Density-matrix conditions for the cation of m-divinylbenzene in the extended Hubbard model

The neutral parent is C₁₀H₁₀, with the SMILES C=Cc1cccc(C=C)c1. Its 10 carbons, numbered in that order, have one π orbital each, and the 10 bonds are 1–2–…–9, 3–10 and 7–10. The Hamiltonian is H = −Σ tᵢⱼhᵢⱼ + U Σ nᵢ↑nᵢ↓ + V Σ (nᵢ − 1)(nⱼ − 1), where hᵢⱼ = Σσ (c†ᵢσ cⱼσ + h.c.) hops along a bond. The hopping tᵢⱼ is 1.1 on 1–2 and 8–9, 0.9 on 2–3 and 7–8, and 1 on the other bonds, with U = 3 and V = 1 on the bonds.

We bound E₀, the lowest energy of this finite lattice model with nine π electrons and any spin, by minimizing ⟨H⟩ under conditions that every two-electron density matrix obeys. The dual solutions are verified in interval arithmetic.

Bounds are rounded outwards (lower ones down, upper ones up). Gaps, gains and their percentages come from the printed numbers.

The Hückel levels are ±2.190, ±1.595, ±1.259, ±0.798 and ±0.690, so nine free electrons leave an open shell, with one in the orbital at −0.690. The best determinant found gives E₀ ≤ −8.395 and a Lanczos vector of spin 1/2 over 52,920 determinants gives E₀ ≤ −9.153, a correlation energy of 0.758.

Averaged over spin rotations and the symmetry (1↔9, 2↔8, 3↔7, 4↔6), the one- and two-electron density matrices have 1358 distinct entries, which fix ⟨H⟩ and are tied by ⟨Σnᵢ⟩ = 9 and ⟨c†c(Σnᵢ − 9)⟩ = 0. Condition D asks for ⟨A†A⟩ ≥ 0 for every combination A of products cc, which gives blocks of 55 singlet and 45 triplet pairs. Alone, it lets all 36 electron pairs take the ground state of two electrons with the one-body terms divided by 8, after the products of charges are expanded. That energy is at least −1.0557 for a singlet and −1.0459 for a triplet, so E₀ ≥ 10 + 36×(−1.0557) = −28.0052. This puts 5.38 electrons in one orbital.

Q does the same for c†c†, and G for c†c less a constant, with 100 charge and 100 spin operators. T1 and T2 ask for ⟨A†A + AA†⟩ ≥ 0 with A made of ccc or of c†cc, in which three-electron terms cancel. Here their terms lie on at most two atoms or on one of the 12 connected triples. Symmetry splits the blocks further.

conditions | largest block | seconds | E₀ ≥ | gap/correlation energy
DQ | 31 | 3.0 | −11.715 | 338%
DG | 52 | 7.4 | −9.609 | 60%
DQG | 52 | 7.9 | −9.508 | 47%
DQG + T1 | 58 | 10 | −9.454 | 40%
DQG + T2 terms within a bond | 52 | 8.6 | −9.508 | 47%
DQG + T2 terms on any two atoms | 144 | 12 | −9.478 | 43%
DQG + T1 + T2 | 180 | 20 | −9.388 | 31%

The optima found violate the missing conditions by these lowest eigenvalues, for A with a unit vector of coefficients over distinct products of spin orbitals.

optimum | Q (singlet, triplet) | G (charge, spin) | T1 (spin ½, 3/2) | T2 (spin ½, 3/2)
D | −3.3, −3.3 | −15, −19 | −3.1, −1.7 | −13, −13
DQ | imposed | −0.85, −0.15 | −0.25, −0.17 | −0.73, −0.26
DG | −0.18, −0.0063 | imposed | −0.062, ≥ 0 | −0.061, −0.011
DQG | imposed | imposed | −0.013, −0.0018 | −0.014, −0.013
DQG + T1 | imposed | imposed | imposed | −0.010, −0.011

A most violated T2 operator at the DQG optimum has 10%, 67% and 23% of its weight on one, two and three atoms. Of the 0.120 that T1 and T2 gain together, T1 alone brings 45% and T2 within bonds 0%. Taking one block out of DQG lowers its unrounded bound by 2.096 for G's charge block, 0.151 for G's spin block, 0.100 for Q's singlets, 0.087 for D's singlets and 0.071 for D's triplets, and by under 0.001 for Q's triplets. Some of the uncertified optimal moments compare with the symmetry-averaged trial state's as follows.

moment | DQ | DQG | all five | trial state
⟨n₁⟩ | 0.838 | 0.884 | 0.885 | 0.879
⟨n₂⟩ | 0.920 | 0.940 | 0.946 | 0.951
⟨n₃⟩ | 0.950 | 0.910 | 0.902 | 0.886
⟨n₄⟩ | 0.887 | 0.853 | 0.854 | 0.820
⟨n₅⟩ | 0.934 | 0.937 | 0.936 | 0.980
⟨n₁↑n₁↓⟩ | 0.052 | 0.088 | 0.097 | 0.100
⟨n₂↑n₂↓⟩ | 0.100 | 0.139 | 0.154 | 0.160
⟨n₃↑n₃↓⟩ | 0.106 | 0.138 | 0.150 | 0.153
⟨n₄↑n₄↓⟩ | 0.068 | 0.090 | 0.102 | 0.098
⟨n₅↑n₅↓⟩ | 0.094 | 0.139 | 0.149 | 0.181
⟨h₁₂⟩ | 1.296 | 1.541 | 1.569 | 1.596
⟨h₂₃⟩ | 0.717 | 0.811 | 0.812 | 0.800
⟨h₃₄⟩ | 0.778 | 0.964 | 0.979 | 0.863
⟨h₃,₁₀⟩ | 0.777 | 1.097 | 1.107 | 1.214
⟨h₄₅⟩ | 0.940 | 1.194 | 1.204 | 1.269
⟨S₁·S₂⟩ | −0.355 | −0.397 | −0.393 | −0.389
⟨S₂·S₃⟩ | −0.146 | −0.134 | −0.108 | −0.090
⟨S₃·S₄⟩ | −0.171 | −0.172 | −0.156 | −0.087
⟨S₃·S₁₀⟩ | −0.169 | −0.217 | −0.204 | −0.210
natural occupation 4 | 1.392 | 1.630 | 1.625 | 1.894
natural occupation 5 | 1.188 | 1.215 | 1.213 | 0.996
natural occupation 6 | 0.344 | 0.113 | 0.104 | 0.087

As the electron number N varies, the first three rungs give these lower bounds.

N | best determinant | trial spin | E₀ ≤ | DQ | DG | DQG | last gap/correlation energy
8 | −8.679 | 1 | −9.238 | −11.462 | −9.719 | −9.611 | 67%
9 | −8.395 | 1/2 | −9.153 | −11.715 | −9.609 | −9.508 | 47%
10 | −7.804 | 0 | −8.707 | −11.347 | −8.885 | −8.866 | 18%
11 | −5.395 | 1/2 | −6.153 | −8.715 | −6.730 | −6.508 | 47%
12 | −2.679 | 1 | −3.238 | −5.462 | −3.952 | −3.611 | 67%